Driven two-mode Jaynes–Cummings model: fourth level of a sector

A doublet (σz = ±1, σ₊ = σ₋† = |↑⟩⟨↓|) couples to untruncated oscillators a and b. In units of a's quantum,
H = a†a + b†b + 0.5σz + 0.25(abσ₊ + a†b†σ₋) + 0.5(σ₊ + σ₋).
Enclose the fourth-lowest eigenvalue E among the states that H connects to |0,1,↓⟩ (no quanta in a, one in b).

Bounds are rounded outwards (lower ones down, upper ones up). Gaps and percentage errors come from the printed numbers.

abσ₊ annihilates |0,1,↓⟩, and σ₊ and a†b†σ₋ alternately generate |0,1,↓⟩, |0,1,↑⟩, |1,2,↓⟩, |1,2,↑⟩, |2,3,↓⟩, …. In this chain d(n) = ⟨n|H|n⟩ and β(n) = ⟨n−1|H|n⟩², counting sites from 0.
|j,j+1,↓⟩: d(2j) = j + (j+1) − 0.5 = 2j + 0.5, β(2j) = 0.0625j(j+1).
|j,j+1,↑⟩: d(2j+1) = j + (j+1) + 0.5 = 2j + 1.5, β(2j+1) = 0.25.
Thus d = 0.5, 1.5, 2.5, 3.5, 4.5, 5.5, 6.5, 7.5, … and β = 0, 0.25, 0.125, 0.25, 0.375, 0.25, 0.75, 0.25, ….

For any weight q > 0, a link can lower the energy by at most qψ(n)² + (β/q)ψ(n−1)², by a completed square. So H ≥ diag R, with R(n) = d(n) − q(n) − β(n+1)/q(n+1) and q(0) = 0. For the tail, q(2j) = 0.25(j+1) and q(2j+1) = 1.25 give, for n ≥ 1,
R(2j) = 2j + 0.5 − 0.25(j+1) − 0.2 = 1.75j + 0.05,
R(2j+1) = 2j + 1.5 − 1.25 − 0.25(j+1) = 1.75j.
Beyond site 6, R(n) ≥ R(7) = 5.25 ≥ x = 3.406, so there the pivots of H − x, eliminated inwards by p(n) = d(n) − x − β(n+1)/p(n+1), are at least q(n). From q(7) = 1.25, rounding down:
p(6): 3.094 − 0.25/1.25 → 2.894
p(5): 2.094 − 0.75/2.894 → 1.834
p(4): 1.094 − 0.25/1.834 → 0.957
p(3): 0.094 − 0.375/0.957 → −0.298
p(2): −0.906 + 0.25/0.298 → −0.068
p(1): −1.906 + 0.125/0.068 → −0.068
p(0): −2.906 + 0.25/0.068 → 0.77
With three negative pivots, Sylvester's law of inertia allows at most three levels below x, so E ≥ 3.406.

Cutting the chain after site 6 can only raise each level (Ritz). At x = 3.408, rounding up:
p(6): 3.092 → 3.092
p(5): 2.092 − 0.75/3.092 → 1.85
p(4): 1.092 − 0.25/1.85 → 0.957
p(3): 0.092 − 0.375/0.957 → −0.299
p(2): −0.908 + 0.25/0.299 → −0.071
p(1): −1.908 + 0.125/0.071 → −0.147
p(0): −2.908 + 0.25/0.147 → −1.207
Four are negative, so E < 3.408.

Likewise, with more digits and enough sites to converge, for levels 1 to 5:
level | uncoupled | lower | upper
1 | 0.5 | 0.2840 | 0.2841
2 | 1.5 | 1.5739 | 1.5740
3 | 2.5 | 2.3929 | 2.3930
4 | 3.5 | 3.4067 | 3.4068
5 | 4.5 | 4.5075 | 4.5076
Levels 2 and 3 stay at least 0.818 apart.

Levels 3 to 5 have the mean spacing D ≈ 1.06. Each row is a separate certificate, whose pivots keep more digits than the worked ones.
last site kept | lower (pivots) | upper (chain cut there) | gap/D | time
3 | 3.32 | 3.72 | 0.38 | 3 ms
4 | 3.391 | 3.436 | 0.042 | 2 ms
5 | 3.395 | 3.411 | 0.015 | 3 ms
6 | 3.40656 | 3.40685 | 2.7e-4 | 3 ms
8 | 3.40676039 | 3.40676063 | 2.3e-7 | 4 ms
9 | 3.406760565 | 3.406760578 | 1.2e-8 | 4 ms

The uncertified eigenvector's largest weights are 55% on |1,2,↑⟩, 23% on |2,3,↓⟩ and 20% on |1,2,↓⟩, with ⟨a†a⟩ ≈ 1.24, ⟨b†b⟩ ≈ 2.24 and ⟨σz⟩ ≈ 0.152. Second-order perturbation theory about site 3 gives 3.5 + 0.25/1 − 0.375/1 ≈ 3.375, which is too low by 3.0% of D.